Lower bounds from smaller clusters, for charges (−1, −1, −1, +2, +2) of masses (10, 10, 10, 1, 1)

Five point charges move in continuous three-dimensional space, with H = Σ pᵢ²/2mᵢ + Σᵢ<ⱼ qᵢqⱼ/rᵢⱼ and ħ = 1. Particles 1 to 5 have charges −1, −1, −1, +2, +2 and masses 10, 10, 10, 1, 1. E is the bottom of the spectrum, at zero total momentum. No exclusion principle is imposed, as if identical particles were bosons or all had different internal states. Labels such as 14 name groups of particles. Bound E by splitting H.

Bounds are rounded outwards (lower ones down, upper ones up). Gaps, and percentages of them, come from the printed numbers.

If H is split into pieces, E is at least the sum of their ground energies. An attraction −g/r with kinetic energy νk²/2, where the momentum k is conjugate to the separation, has the ground energy −g²/(2ν). An isolated pair has ν = 1/mᵢ + 1/mⱼ:
attracting pairs | g | ν | energy alone
14, 15, 24, 25, 34, 35 | 2 | 1.1 | −20/11

Drop the repulsions (12, 13, 23, 45) and divide each particle's kinetic energy equally among its attractions. Rounded down, the pairs get ν₁₄ = ν₁₅ = ν₂₄ = ν₂₅ = ν₃₄ = ν₃₅ = 0.3833, so E ≥ −½[6 × 4/0.3833] ≥ −31.308. Tuning the shares was found to gain under 1%.

At zero total momentum p₁ can be eliminated, and any combination Σcₙpₙ with cⱼ − cᵢ = 1 (and c₁ = 0) is conjugate to the separation of i and j. A semidefinite program picks
k₁₄ = 0.304p₂ + 0.304p₃ + p₄ + 0.215p₅, ν₁₄ = 0.54
k₁₅ = 0.304p₂ + 0.304p₃ + 0.215p₄ + p₅, ν₁₅ = 0.54
k₂₄ = −0.304p₂ + 0.696p₄ − 0.088p₅, ν₂₄ = 0.54
k₂₅ = −0.304p₂ − 0.088p₄ + 0.696p₅, ν₂₅ = 0.54
k₃₄ = −0.304p₃ + 0.696p₄ − 0.088p₅, ν₃₄ = 0.54
k₃₅ = −0.304p₃ − 0.088p₄ + 0.696p₅, ν₃₅ = 0.54
To three decimals, Σνk² is 0.2p₂² + 0.2p₃² + 1.096p₄² + 1.096p₅² + 0.2p₂·p₃ + 0.199p₂·p₄ + 0.199p₂·p₅ + 0.199p₃·p₄ + 0.199p₃·p₅ + 0.2p₄·p₅, and twice the kinetic energy is 0.2p₂² + 0.2p₃² + 1.1p₄² + 1.1p₅² + 0.2p₂·p₃ + 0.2p₂·p₄ + 0.2p₂·p₅ + 0.2p₃·p₄ + 0.2p₃·p₅ + 0.2p₄·p₅. Unrounded, the latter minus the former is positive semidefinite. So E ≥ −½[6 × 4/0.54] ≥ −22.223.

A triple can also keep part of a repulsion. Each takes a positive part of the kinetic form, which fixes its three ν (rounded here, with their shares of the isolated values; the rest of each is spent in triples that lack that pair). Its energy is at least inf (hφ)/φ for its Hamiltonian h and any φ > 0 (Barta). Here log φ is a polynomial of 255 terms in compactified distances, and Bernstein expansions verify the infimum. With optimized shares:
145 (and likewise 245, 345): potential −1.18/r₁₄ − 1.18/r₁₅ + (4/3)/r₄₅, with ν₁₄ = 0.3713 (34%), ν₁₅ = 0.3713 (34%), ν₄₅ = 0.2129 (11%). Its pair 14 alone would have −1.875, and the triple is above −1.8821.
124 (and likewise 125, 134, 135, 234, 235): potential −0.41/r₁₄ − 0.41/r₂₄ + 0.5/r₁₂, with ν₁₄ = 0.1700 (15%), ν₂₄ = 0.1700 (15%), ν₁₂ < 0.0001. Its pair 14 alone would have −0.4944, and the triple is above −0.5090.
So E ≥ −3 × 1.8821 − 6 × 0.5090 ≥ −8.701.

From above, 300 correlated Gaussians give E ≤ −5.565, in ball arithmetic. Relative to that energy:
pieces | E ≥ | gap | seconds
pairs, equal shares | −31.308 | 463% | –
pairs, mixed momenta | −22.223 | 299% | 0.01
triples | −8.701 | 56% | 48
Thus −8.701 ≤ E ≤ −5.565, from the row for triples. Triples close 81% of the gap that pairs leave.

The rest is uncertified. The triples' own trial energies add up to −8.600, so up to about 3.2% of their gap comes from bounding them, and the rest from the splitting. With the repulsions dropped, the best triples would give about −21.2. In the Gaussian state the repulsion is 4.11 (12, 13, 23) and 4.04 (45), or 49% of the pairs' gap of 16.658. Each triple's mean in that state exceeds its bound. The last column is the loss, relative to |E|, of the best splitting without that triple and its copies.
triple | mean | excess, over all copies | loss without it
145 (×3) | −1.3259 | 1.6686 | 68%
124 (×6) | −0.2646 | 1.4664 | 92%

The relaxations' optimal ⟨1/r⟩, beside the Gaussian state's:
pairs | coupling | pairs' optimum | triples' optimum | Gaussians
12, 13, 23 | +1 | dropped | 0.62 | 1.37
14, 15, 24, 25, 34, 35 | −2 | 3.70 | 1.6 | 1.61
45 | +4 | dropped | under 0.008 | 1.01